Glauber dynamics of the Ising model with mixed couplings on the sawtooth chain

Every site of the sawtooth chain (each base site has 2 base bonds and 2 slanted bonds; each tip site has 2 slanted bonds) has a spin + or −. A configuration's weight has a factor 3 per base bond with equal spins and 2/3 per slanted bond with equal spins. At rate 1 each site is redrawn given the rest. Bound the generator's least nonzero decay rate Δ, for all large periodic systems whose length is a multiple of 6 cells.

All bounds and ranges are rounded outwards (lower limits down, upper ones up). The percentage width comes from the printed bounds.

Dobrushin's bound. A one-site difference between two coupled copies heals at rate 1. It spreads to a neighbour no faster than its influence, the total variation by which it changes that neighbour's law. So Δ ≥ 1 − Σ influence. Throughout, outside neighbours are treated as independent, even if shared or adjacent, which only adds cases. A site's law, as one neighbour (the partner) changes, with one row for each value of its odds:
other neighbours | odds +:− without the partner | P(+) if the partner is +, − | influence
base site, base bond (largest only):
base +, slanted ++ | 4:3 | 4/5, 4/13 | 32/65
base +, slanted +− | 3:1 | 9/10, 1/2 | 2/5
base +, slanted −− | 27:4 | 81/85, 9/13 | 288/1105
base −, slanted +− | 1:3 | 1/2, 1/10 | 2/5
base −, slanted −− | 3:4 | 9/13, 1/5 | 32/65
base site, slanted bond (largest only):
base ++, slanted + | 6:1 | 4/5, 9/10 | 1/10
base ++, slanted − | 27:2 | 9/10, 81/85 | 9/170
base +−, slanted + | 2:3 | 4/13, 1/2 | 5/26
base +−, slanted − | 3:2 | 1/2, 9/13 | 5/26
base −−, slanted − | 1:6 | 1/10, 1/5 | 1/10
tip site, slanted bond:
slanted + | 2:3 | 4/13, 1/2 | 5/26
slanted − | 3:2 | 1/2, 9/13 | 5/26
Here weighting base and tip sites 5:2 multiplies each term by the neighbour's weight over the site's, and 1 − max(2·32/65 + (4/5)·5/26, 5·5/26) is −9/65, so it fails.

Pairs. Minus the generator is a sum H of projectors hₓ = 1 − (conditional average over site x), which commute unless adjacent, so H² ≥ H + Σ{h,h′} over bonds. Also {h,h′} ≥ −c(th + h′/t) for any t > 0, with c the two sites' maximal correlation given the rest. The largest distinct values:
bond | their odds without each other | joint weights | c²
base | 4:3, 4:3 | [[16,4], [4,9]] | 128²/(20·13·20·13) = 1024/4225
slanted | 2:3, 2:3 | [[4,9], [9,9]] | 45²/(13·18·13·18) = 25/676
So the largest c on each bond equals the largest influence, and this gains nothing on Dobrushin.

The coefficient of h may depend on the other sites, which h leaves alone. An exact check shows {h,h′} + ah + a′h′ ≥ 0 with these a, listed by the site's odds without its partner, for partner +, −:
base site, base bond: 4:3 → 0.493, 0.493; 27:4 → 0.267, 0.261; 4:27 → 0.261, 0.267; 3:1 → 0.407, 0.399; 3:4 → 0.493, 0.493; 1:3 → 0.399, 0.407
base site, slanted bond: 6:1 → −0.023, 0.181; 27:2 → −0.055, 0.203; 2:3 → 0.093, 0.071; 3:2 → 0.071, 0.093; 2:27 → 0.203, −0.055; 1:6 → 0.181, −0.023
tip site, slanted bond: 2:3 → 0.47, 0.47; 3:2 → 0.47, 0.47
Over its bonds, a site's a add up, for example, to 2·0.493 − 2·0.023 = 0.94 amid base ++, slanted ++ (base); 2·0.407 + 0.181 − 0.055 = 0.94 amid base ++, slanted +− (base); 0.493 + 0.261 + 2·0.093 = 0.94 amid base +−, slanted ++ (base); 0.399 + 0.399 + 0.071 + 0.071 = 0.94 amid base +−, slanted +− (base); 0.261 + 0.493 + 2·0.093 = 0.94 amid base +−, slanted −− (base); 2·0.493 − 2·0.023 = 0.94 amid base −−, slanted −− (base); 0.47 + 0.47 = 0.94 amid slanted +− (tip). The largest possible sum is 0.94, so Δ ≥ 0.06.

Clusters. A semidefinite program shares the products in H² among the bonds and the connected sets of k sites, so that each set's Σb{h,h′} + Σah is ≥ 0 for every boundary. Then Δ ≥ 1 − Σa, summed over the sets that contain a site.
k | shapes | boundary cases | Δ ≥ (each a constant) | Δ ≥ (each a depends on the neighbours) | unknowns in the latter | seconds
2 | 2 | 33 | fails (≈ −0.12) | 0.0619 | 28 | 0.03
3 | 4 | 163 | fails (≈ −0.0046) | 0.120 | 122 | 0.2
4 | 5 | 448 | 0.0604 | 0.128 | 230 | 4
Without the positive products of non-neighbours, k = 4 gives 0.120.

Upper bound. Δ ≤ ⟨H²⟩/⟨H⟩ for any test function. Take Σεₓuₓ, with u = 1, −1 on +, − and ε changing sign across slanted bonds only, of size 4:1 on base and tip sites. With dₓ = hₓuₓ, the ratio is 1 + 2Σ_bonds Re(ε*ε′)⟨dd′⟩/Σ_sites |ε|²⟨d²⟩. Each average lies between its extremes over all boundary conditions of a surrounding patch:
patch | ⟨d²⟩ base | ⟨d²⟩ tip | ⟨dd′⟩ base | ⟨dd′⟩ slanted | Δ ≤
7 sites (0.02 s) | 0.472 to 0.595 | 0.881 to 0.894 | −0.216 to −0.174 | 0.09 to 0.115 | 0.328
10 sites (0.03 s) | 0.503 to 0.558 | 0.884 to 0.89 | −0.204 to −0.185 | 0.096 to 0.108 | 0.241
14 sites (0.06 s) | 0.522 to 0.538 | 0.886 to 0.888 | −0.197 to −0.191 | 0.1 to 0.104 | 0.188
20 sites (1 s) | 0.528 to 0.532 | 0.8867 to 0.887 | −0.1945 to −0.1936 | 0.1016 to 0.1022 | 0.168
Per cell, the last is 1 + (−32·0.1936 − 16·0.1016)/(16·0.532 + 0.887). So 0.128 ≤ Δ ≤ 0.168, a width of 24% of the upper bound.